Classical Heisenberg spins on the square lattice of alternating rows, with J₁, J₁′, J₁″ and J₃

The infinite square lattice of alternating rows consists of the integer points (x, y), of type A for even y and B for odd y, with metric R² = x² + y². Each site has a classical unit vector S in three dimensions, and H = Σ J Sᵢ·Sⱼ, counting each pair once, with couplings labelled by symmetry class.

class | R² | example | pairs per site
1 | 1 | (0,0) to (0,1), A–B | 1
1′ | 1 | (0,0) to (1,0), A–A | 1/2
1″ | 1 | (0,1) to (1,1), B–B | 1/2
3 | 4 | (0,0) to (0,2), A–A, ends share 1 class-1 neighbour | 1/2

Bound the ground-state energy per site, E₀, for (J₁, J₁′, J₁″, J₃) = (6, −6, 5, 3), (12, −7, 11, −5), (−12, 2, −4, 7) and (−8, 2, −1, 1).

Decimal bounds are rounded outwards (lower ones down, upper ones up). Gaps come from the printed bounds.

The Luttinger–Tisza method relaxes |S| = 1 on every site to ⟨|S|²⟩ = 1 on average. The energy is then a quadratic form in Fourier modes, so E₀ ≥ min λ(k), where λ is the lowest eigenvalue of Λ = ½ Σ J e^(ik·r), summed over the separations r from one sublattice to another. Here k·r = ux + vy, and the sublattices are those of (0,0) and (0,1). The nonzero upper entries are
Λ₁₁ = J₁′ cos u + J₃ cos 2v
Λ₁₂ = J₁ cos v
Λ₂₂ = J₁″ cos u

Symmetric points of the zone, with some exact eigenvalues, are:
k₁ = (0°, 0°)
k₂ = (0°, 90°): J₁′ − J₃, J₁″
k₃ = (180°, 0°)
k₄ = (180°, 90°): −J₁′ − J₃, −J₁″

For (6, −6, 5, 3), in terms of each class's mean C = ⟨Sᵢ·Sⱼ⟩, the energy per site is E = 6C₁ − 3C₁′ + (5/2)C₁″ + (3/2)C₃ ≥ −13. A squared sum of the spins a, b, c, … of a cluster is never negative, and averaging it over the cluster's symmetry images constrains these means. Brackets give the classes of its pairs. Elaborate squares can do better than simple ones, but are listed only where they match the best bound from λ.
On the straight row a (0,0), b (0,1), c (0,2) [ab, bc in class 1; ac in 3], ⟨|a + 2b + c|²⟩ = 6 + 8C₁ + 2C₃, so L₁ = 3 + 4C₁ + C₃ ≥ 0. So E + 10 = (3/2)L₁ + 3(1 − C₁′) + (5/2)(1 + C₁″) ≥ 0.
In floating point, λ = −6.2111, −9, −7.2195, −5 at the symmetric points. The least found is −9, at k₂. A grid of N steps along each reciprocal period misses at most B(2π/N)²/8, where B sums bounds on Λ's second derivatives in those phases. With B = 21/2, the grids N = 8, 64, 8192 (refined only where needed, in interval arithmetic) each have the least λ = −9, and so prove E₀ ≥ −9.81, −9.013, −9.0001, in 0.1 s. The eigenvector at (0°, 90°) would need |S|² = (2, 0) on the sublattices.
Lyons and Kaplan fix ⟨|S|²⟩ on each type of site, so a shift of Λ’s diagonal that sums to zero costs unit spins nothing. Adding 1 on A and −1 on B lifts the least λ to −8, at k₂ and k₃. With B = 21/2, the grid N = 8192 has the least λ = −8, and so proves E₀ ≥ −8.0001.
Collinear spins at azimuth k·r + φ on the site at r (one φ for each sublattice), with k = (0°, 180°), φ = (0°, 0°), all at polar angle 90° (as whenever none is given), have C = (−1, 1, 1, 1) and E = −5. Coplanar spins with k = (180°, 0°), φ = (0°, 180°) and polar angles (21.1°, 116.8°) have C = (−0.74198, 0.74080, −0.59342, 1) and E ≤ −6.6578. Coplanar spins, optimized in the 8-site cell with periods (2,0), (0,4) (directions not listed), have C = (−0.33326, 0.77787, −1, −0.77787) and E ≤ −7.9999. So −8.0001 ≤ E₀ ≤ −7.9999. Relative to the size of the upper bound, the gaps were 63% (bonds), 25% (squares), 13% (Luttinger–Tisza) and 0.0025% (Lyons–Kaplan, all from the grid and rounding).

For (12, −7, 11, −5), E = 12C₁ − (7/2)C₁′ + (11/2)C₁″ − (5/2)C₃ ≥ −47/2.
Here λ = −17.1208, −2, −18.1473, −11 at the symmetric points. The least found is −18.1473, at k₃. With B = 19, the grids N = 8, 64, 8192 each have the least λ = −18.1473, and so prove E₀ ≥ −19.7, −18.171, −18.1474. The eigenvector at (180°, 0°) would need |S|² = (0.52, 1.48) on the sublattices.
Adding −8/9 on A and 8/9 on B lifts the least λ to −17.7477, at k₁. With B = 19, the grid N = 8192 has the least λ = −17.7477, and so proves E₀ ≥ −17.7478.
Collinear spins with k = (180°, 0°), φ = (0°, 180°) have C = (−1, −1, −1, 1) and E = −33/2. Coplanar spins with k = (180°, 0°), φ = (180°, 0°) and polar angles (143°, 71.1°) have C = (−0.82806, 0.27564, −0.79016, 1) and E ≤ −17.7473. So −17.7478 ≤ E₀ ≤ −17.7473. The gaps were 32% (bonds), 2.3% (Luttinger–Tisza) and 0.0028% (Lyons–Kaplan).

For (−12, 2, −4, 7), E = −12C₁ + C₁′ − 2C₁″ + (7/2)C₃ ≥ −37/2.
On the 5-site cluster a (0,0), b (1,0), c (0,1), d (0,2), e (1,2) [ac, cd in 1; ab, de in 1′; bc, ce in a further class 2, with R² = 2; ad, be in 3; ae, bd in a further class 4′, with R² = 5], ⟨|2a + b − 4c + 2d + e|²⟩ = 26 − 32C₁ + 8C₁′ + 10C₃ − 16C₂ + 8C₄′, so 13 − 16C₁ + 4C₁′ + 5C₃ − 8C₂ + 4C₄′ ≥ 0. On a (0,0), b (1,0), c (0,1), d (1,1), e (0,2), f (1,2) [ac, bd, ce, df in 1; ab, ef in 1′; cd in 1″; ad, bc, cf, de in 2; ae, bf in 3; af, be in 4′], ⟨|a − b − c + d + e − f|²⟩ = 6 − 8C₁ − 4C₁′ − 2C₁″ + 4C₃ + 8C₂ − 4C₄′, so 3 − 4C₁ − 2C₁′ − C₁″ + 2C₃ + 4C₂ − 2C₄′ ≥ 0. Adding these two with weights 1 and 2 cancels C₂ and C₄′ and leaves L₂ = 19 − 24C₁ − 2C₁″ + 9C₃ ≥ 0.
On the rectangle a (0,0), b (1,0), c (0,2), d (1,2) [ab, cd in 1′; ac, bd in 3; ad, bc in 4′], ⟨|a + b − c − d|²⟩ = 4 + 4C₁′ − 4C₃ − 4C₄′, so 1 + C₁′ − C₃ − C₄′ ≥ 0. On the parallelogram a (0,0), b (0,1), c (1,1), d (1,2) [ab, cd in 1; bc in 1″; ac, bd in 2; ad in 4′], ⟨|2b + d − a − 2c|²⟩ = 10 − 8C₁ − 8C₁″ + 8C₂ − 2C₄′, so 5 − 4C₁ − 4C₁″ + 4C₂ − C₄′ ≥ 0. On a (0,0), b (1,0), c (0,1), d (0,2), e (1,2) [ac, cd in 1; ab, de in 1′; bc, ce in 2; ad, be in 3; ae, bd in 4′], ⟨|2a + b − 4c + 2d + e|²⟩ = 26 − 32C₁ + 8C₁′ + 10C₃ − 16C₂ + 8C₄′, so 13 − 16C₁ + 4C₁′ + 5C₃ − 8C₂ + 4C₄′ ≥ 0. Adding these three with weights 2, 2 and 1 cancels C₂ and C₄′ and leaves L₃ = 25 − 24C₁ + 6C₁′ − 8C₁″ + 3C₃ ≥ 0. So E + 21/2 = (1/3)L₂ + (1/6)L₃ ≥ 0.
Here λ = −11.1473, −5, −7.5104, −9 at the symmetric points. The least found is −11.1473, at k₁. That is weaker than the bound so far. The eigenvector at (0°, 0°) would need |S|² = (0.52, 1.48) on the sublattices.
Adding −3/2 on A and 3/2 on B lifts the least λ to −21/2, at k₁ and k₄.
Coplanar spins with k = (0°, 31°), φ = (0°, 0°) have C = (0.85717, 1, 1, 0.46947) and E ≤ −9.6428. Coplanar spins with k = (180°, 90°), φ = (0°, 0°) and polar angles (48.2°, 0°) have C = (0.66653, −0.11147, 1, −0.11147) and E ≤ −10.4999. So −21/2 ≤ E₀ ≤ −10.4999. The gaps were 76% (bonds) and 0.00095% (squares, at the level of rounding).

For (−8, 2, −1, 1), E = −8C₁ + C₁′ − (1/2)C₁″ + (1/2)C₃ ≥ −10.
On the parallelogram a (0,0), b (0,1), c (1,1), d (1,2) [ab, cd in 1; bc in 1″; ac, bd in 2; ad in 4′], ⟨|b + d − a − c|²⟩ = 4 − 4C₁ − 2C₁″ + 4C₂ − 2C₄′, so 2 − 2C₁ − C₁″ + 2C₂ − C₄′ ≥ 0. On a (0,0), b (1,0), c (0,1), d (0,2) [ac, cd in 1; ab in 1′; bc in 2; ad in 3; bd in 4′], ⟨|2a + b − 3c + 2d|²⟩ = 18 − 24C₁ + 4C₁′ + 8C₃ − 6C₂ + 4C₄′, so 9 − 12C₁ + 2C₁′ + 4C₃ − 3C₂ + 2C₄′ ≥ 0. On a (0,0), b (1,0), c (0,1), d (0,2) [ac, cd in 1; ab in 1′; bc in 2; ad in 3; bd in 4′], ⟨|3a + b − 3c + d|²⟩ = 20 − 24C₁ + 6C₁′ + 6C₃ − 6C₂ + 2C₄′, so 10 − 12C₁ + 3C₁′ + 3C₃ − 3C₂ + C₄′ ≥ 0. Adding these three with weights 3, 1 and 1 cancels C₂ and C₄′ and leaves L₄ = 25 − 30C₁ + 5C₁′ − 3C₁″ + 7C₃ ≥ 0. So E + 8 = (1/6)L₄ + 3(1 − C₁) + (1/6)(1 + C₁′) + (2/3)(1 − C₃) ≥ 0.
Here λ = −7.2462, −1, −8.0623, −3 at the symmetric points. The least found is −8.0623, at k₃. That is weaker than the bound so far. The eigenvector at (180°, 0°) would need |S|² = (1.12, 0.88) on the sublattices.
Adding 1 on A and −1 on B lifts the least λ to −8, at k₃.
Collinear spins with k = (180°, 0°), φ = (0°, 0°) have C = (1, −1, −1, 1) and E = −8. So E₀ = −8. The gaps were 25% (bonds) and 0 (squares).